Zero-point energy of ¹¹B₂⁻ from local energies

The ⁴Σ⁻ state of ¹¹B₂⁻, not rotating and with electron spin ignored, is modelled in cm⁻¹ on the whole line by

H = −8.85 d²/dx² + V, V = 29090y² + 600y³ + 700y⁴, y = 1 − e⁻ˣ < 1.

Here x = 1.7(r − 1.615) for a bond length r in Å, and the reduced mass 5.5047 u gives the kinetic coefficient K = 8.85. V was fitted to B3LYP/def2-TZVPPD energies from 1.35 to 2.10 Å (rms error 4 cm⁻¹ about its unrounded minimum) and made to keep a single well outside that range; the rounded numbers define H.

Enclose the lowest eigenvalue E₀, and test the spectroscopic formulas for ¹¹B₂⁻ against it. All claims are about this model, not about experiment.

Bounds, including any figure marked "at least", are rounded outwards (lower ones down, upper ones up). Slacks and percentages come from the printed numbers.

Expanding, V = 29090(x² − 0.9794x³ + 0.5765x⁴ + …). Perturbation theory then gives levels Y₀₀ + ωₑ(v + ½) − ωₑxₑ(v + ½)², with ωₑ = 2√(8.85·29090) = 1014.783721, ωₑxₑ = 8.263814 and Dunham's constant Y₀₀ = 0.056219.

A Morse curve D(y − η)² has levels (2v + 1)√(KD)(1 − η) − K(v + ½)². With D = 28978 and η = −0.00013, V minus that curve is about −0.0004897 − 7.534y + 112y² + 600y³ + 700y⁴, which is at least −0.12 (lowest at y = 0.027). So

E₀ ≥ √(8.85·28978)·1.00013 − 8.85/4 − 0.12 ≥ 504.1.

For A = d/dx + W(y), H = K A†A + U with U = V − KW² + K(1 − y)dW/dy, so E₀ ≥ min U. A linear W repeats the Morse comparison. A term wy² in W would cancel the 600y³ at w ≈ 0.591, and keeps U bounded below for |w| < √(700/8.85) = 8.89. Take

W = −0.4897 + 57.34y + 0.59y²,
U ≈ 505.337 − 0.01066y − 13.03y² + 1.198y³ + 696.9y⁴.

U has minima 505.276 at y = −0.097 and 505.276 at y = 0.096, so E₀ ≥ 505.27. That removes 91% of the Morse bound's slack. It is still 0.11 under the best upper bound below, 505.381205. In an uncertified grid solution the discarded K⟨A†A⟩ accounts for 5.9×10⁻⁵ cm⁻¹, and the rest is the mean of U above the bound.

From above, take φ = exp(−56.91x − 57.4e⁻ˣ). Integrating by parts, 114.8⟨yⁿ⁺¹⟩ = (0.98 − n)⟨yⁿ⟩ + n⟨yⁿ⁻¹⟩, so ⟨y⟩ = 0.008537, ⟨y²⟩ = 0.00870931418, ⟨y³⟩ = 7.1339×10⁻⁵ and ⟨y⁴⟩ = 0.000226340. The kinetic energy is 8.85·56.91/2, and

E₀ ≤ ⟨H⟩ ≈ 251.826750 + 253.353950 + 0.042803 + 0.158438, at most 505.38195.

The local energy Hφ/φ ≈ 505.87 − 10.16y − 68.63y² + 600y³ + 700y⁴ has variance σ² = 1.8355. Also V ≥ 29000(y + 0.0003)² − 1, which puts E₁ above 1499. Temple's inequality, E₀ ≥ ⟨H⟩ − σ²/(E₁ − ⟨H⟩), then lowers ⟨H⟩ by 1.8355/(1499 − 505.38195) ≈ 0.001847, to E₀ ≥ 505.38009.

Now multiply φ by a polynomial F(y). Any positive ψ gives Barta's bound E₀ ≥ min Hψ/ψ, which is the factorization with W = −ψ′/ψ; a linear program chooses F for it. Temple's bound uses the F of lowest energy (Ritz's). Each slack is the distance below 505.381205, relative to the anharmonic shift |E₀ − ωₑ/2| = 2.01.

degree ≤ | Barta | slack | Temple | slack | Ritz (upper) | time
0 | 441.6 | 3170% | 505.38009 | 0.055% | 505.38195 | 300 ms
2 | 504.59 | 39% | 505.38048 | 0.036% | 505.38159 | 400 ms
4 | 505.19 | 9.5% | 505.381198 | 0.00035% | 505.381207 | 500 ms
6 | 505.3766 | 0.23% | 505.381204 | 5.0×10⁻⁵% | 505.381205 | 700 ms
8 | 505.381127 | 0.0039% | 505.381204 | 5.0×10⁻⁵% | 505.381205 | 1.6 s

Barta's certificate for degree ≤ 6 is F = 1 − 9.3×10⁻⁵ y + 0.027586y² − 0.1749y³ − 0.304y⁴ − 0.232y⁵. Its local energy dips to 505.37678 at y = −0.179, 505.37669 at y = −0.013 and 505.37668 at y = 0.142, while φ has an rms width of 0.093 in y. Sturm's theorem shows that neither F nor (H − 505.3766)(Fφ)/φ has a root with y ≤ 1.

Barta's bound passes Temple's for φ alone at degree 8. For ¹¹B₂⁻ the best enclosure is 505.381204 ≤ E₀ ≤ 505.381205 cm⁻¹. Hence ωₑ/2 = 507.39 is too high by at least 2.0, ωₑ/2 − ωₑxₑ/4 = 505.3259 is too low by at least 0.055 and ωₑ/2 − ωₑxₑ/4 + Y₀₀ = 505.382126 is too high by at least 0.00092.

Gaps and ratios use the printed bounds unless stated. Intermediate decimals and uncertified values are each rounded from full precision. The final lower bound is the table's at degree 6, and the worked certificates are lower rungs.